From density inequalities to an energy bound: the nobelium atom

The nobelium atom has 102 electrons and a fixed nucleus, with H = Σᵢ(−½∇ᵢ² − 102/rᵢ) + W (continuum, nonrelativistic, atomic units), where W sums 1/rᵢⱼ over 5151 pairs. A state with density ρ has kinetic energy T ≥ K∫ρ^(5/3) with K = 2.235 (Lieb–Thirring, with Frank, Hundertmark, Jex and Nam's constant), and ⟨W⟩ ≥ D(ρ) − C∫ρ^(4/3) with C = 1.68 (Lieb–Oxford), where D is the Hartree energy. Use them to bound No's lowest energy E.

Bounds are rounded outwards (lower ones down, upper ones up). Gaps and percentages come from the printed numbers.

The Hartree–Fock determinant [Rn] 5f¹⁴ 7s² ¹S gives E ≤ −32789. It has T = 32789 against K∫ρ^(5/3) = 24439, and a repulsion 512 below its Hartree energy against the allowance C∫ρ^(4/3) = 1125 (ρ spherically averaged). So Lieb–Thirring gives away 8350, or 25% of T, and Lieb–Oxford 613.

Without W, Lieb–Thirring gives E ≥ −1.471 × 102² × 102^(1/3) ≥ −71507, where the exact shells give −102²(2/2 + 8/8 + 18/18 + 32/32 + 42/50) ≥ −50356. To keep W, use D(ρ) ≥ ∫Vρ − D(σ), which drops D(ρ − σ) ≥ 0. Here σ is a sum of Gaussians of charges q and radii a, with the potential V = Σq erf(r/a)/r. Then E ≥ 102μ − D(σ) + ∫min[Kρ^(5/3) − Cρ^(4/3) − (102/r − V + μ)ρ], minimized over ρ at each point. With (q, a) = (2.9, 0.011), (16, 0.054), (40.3, 0.18), (40, 0.59) and μ = −1.6, E ≥ −49495. That beats the bare shells by 861.

Instead, apply Lieb–Thirring only to a share ε of T, just to tame the concave term, and keep the rest exact. As f(ρ) = εKρ^(5/3) − Cρ^(4/3) ≥ −C²ρ/(4εK), that costs about εT + 102C²/(4εK) = 32789ε + 32.2/ε, which suggests ε ≈ 0.031. The full bound is best at ε = 0.031, which leaves 102 electrons in h = −0.4845∇² − 102/r + V − C²/(0.124K), a shift of about 10.2. Then (q, a) = (2, 0.011), (12, 0.054), (33.6, 0.18), (34.3, 0.51), (18.8, 1.3) gives D(σ) ≤ 12827.00 (the unrounded sum of self-energies near 145, 1064, 2502, 920, 108 and cross terms near 491, 420, 152, 32.6, 2421, 906, 196, 2405, 543, 521) and, per electron, the lower bounds 1s² −4695.60, 2s² −833.94, 2p⁶ −809.37, 3s² −223.23, 3p⁶ −211.04, 3d¹⁰ −187.79, 4s² −65.99, 4p⁶ −60.14, 4d¹⁰ −49.06, 4f¹⁴ −33.84, 5s² −21.93, 5p⁶ −19.55, 5d¹⁰ −15.32, 6s² −11.50, 6p⁶ −10.88, 5f¹⁴ −10.44, 7s² −10.39, so E ≥ −21532.66 − 12827.00 ≥ −34360.

A better line under f is a tangent to its convex envelope g, taken at the local value of σ: f(ρ) ≥ g(σ) + g′(σ)(ρ − σ). For ε = 0.047, g = f above ρ = (C/(2εK))³ = 511, where the determinant has about 26 electrons. Now h = −0.4765∇² − 102/r + V + g′(σ), with (q, a) = (1.1, 0.008), (4.8, 0.031), (13.4, 0.082), (33.9, 0.21), (34.7, 0.6), (13, 1.5). The tables give its terms at a few radii (adding V's parts as rounded), and then its filled levels beside the unscreened ones.

r | σ | V | g′(σ)
0.01 | 112000 | 102 + 169 + 183 + 182 + 65 + 10 = 711 | 299
0.03 | 15800 | 37 + 133 + 176 + 181 + 65 + 10 = 602 | 54.0
0.1 | 1540 | 11 + 48 + 123 + 169 + 65 + 10 = 426 | −2.52
0.3 | 109 | 4 + 16 + 45 + 108 + 60 + 10 = 243 | −6.72
1 | 2.24 | 1.1 + 4.8 + 13.4 + 33.9 + 34.1 + 8.5 = 95.8 | −6.72
3 | 0.0127 | 0.4 + 1.6 + 4.5 + 11.3 + 11.6 + 4.3 = 33.7 | −6.72
10 | under 0.001 | 0.1 + 0.5 + 1.3 + 3.4 + 3.5 + 1.3 = 10.1 | −6.72

subshell | electrons | −102²/(1.906n²) | determinant's orbital energy | level ≥
1s | 2 | −5459 | −4602 | −4508.45
2s | 2 | −1365 | −822 | −807.37
2p | 6 | −1365 | −797 | −784.89
3s | 2 | −607 | −217 | −215.25
3p | 6 | −607 | −205 | −204.02
3d | 10 | −607 | −182 | −183.08
4s | 2 | −341 | −59.0 | −61.11
4p | 6 | −341 | −53.0 | −55.63
4d | 10 | −341 | −41.9 | −45.31
4f | 14 | −341 | −26.3 | −30.67
5s | 2 | −218 | −13.6 | −18.01
5p | 6 | −218 | −11.0 | −15.74
5d | 10 | −218 | −6.48 | −11.68
6s | 2 | −152 | −1.89 | −7.91
6p | 6 | −152 | −1.11 | −7.34
7s | 2 | −111 | −0.171 | −6.88
5f | 14 | −218 | −0.963 | −6.86

With D(σ) ≤ 12984.85 (the unrounded sum of self-energies near 60.3, 297, 874, 2183, 801, 44.9 and cross terms near 186, 202, 200, 71.8, 10.8, 828, 865, 313, 46.9, 2274, 866, 131, 2088, 328, 315) and ∫[σg′(σ) − g(σ)] ≤ 469.70, E ≥ −20581.80 − 12984.85 − 469.70 ≥ −34037. Other shares, with σ refitted, give:

ε | constant shift: E ≥ | tangent: E ≥ | gain
0.01 | −35834 | −35820 | 14
0.02 | −34557 | −34466 | 91
0.09 | −35839 | −34272 | 1567
0.2 | −40521 | −35267 | 5254

Evaluating each step in the determinant splits the gap (uncertified):

step | constant, ε = 0.031 | tangent, ε = 0.047
Lieb–Oxford | 613 | 613
Lieb–Thirring on εT | 259 | 392
replacing f by a line | 671 | 225
D(ρ − σ) | 7 | 3
the rest (orbital relaxation, mesh and rounding) | 21 | 15

The pointwise, constant and tangent bounds miss the determinant by 51%, 4.8% and 3.8% of its energy. In the last, Lieb–Oxford causes 49% of the gap. The bound −34037 closes 93% of the bare shells' gap. Onsager's smearing, which needs no share of T, gives the best bound, E ≥ −33290. The pointwise, constant and tangent bounds took 0.4, 2 and 9 seconds, but the constant one started from the σ of Onsager's bound, which took 5.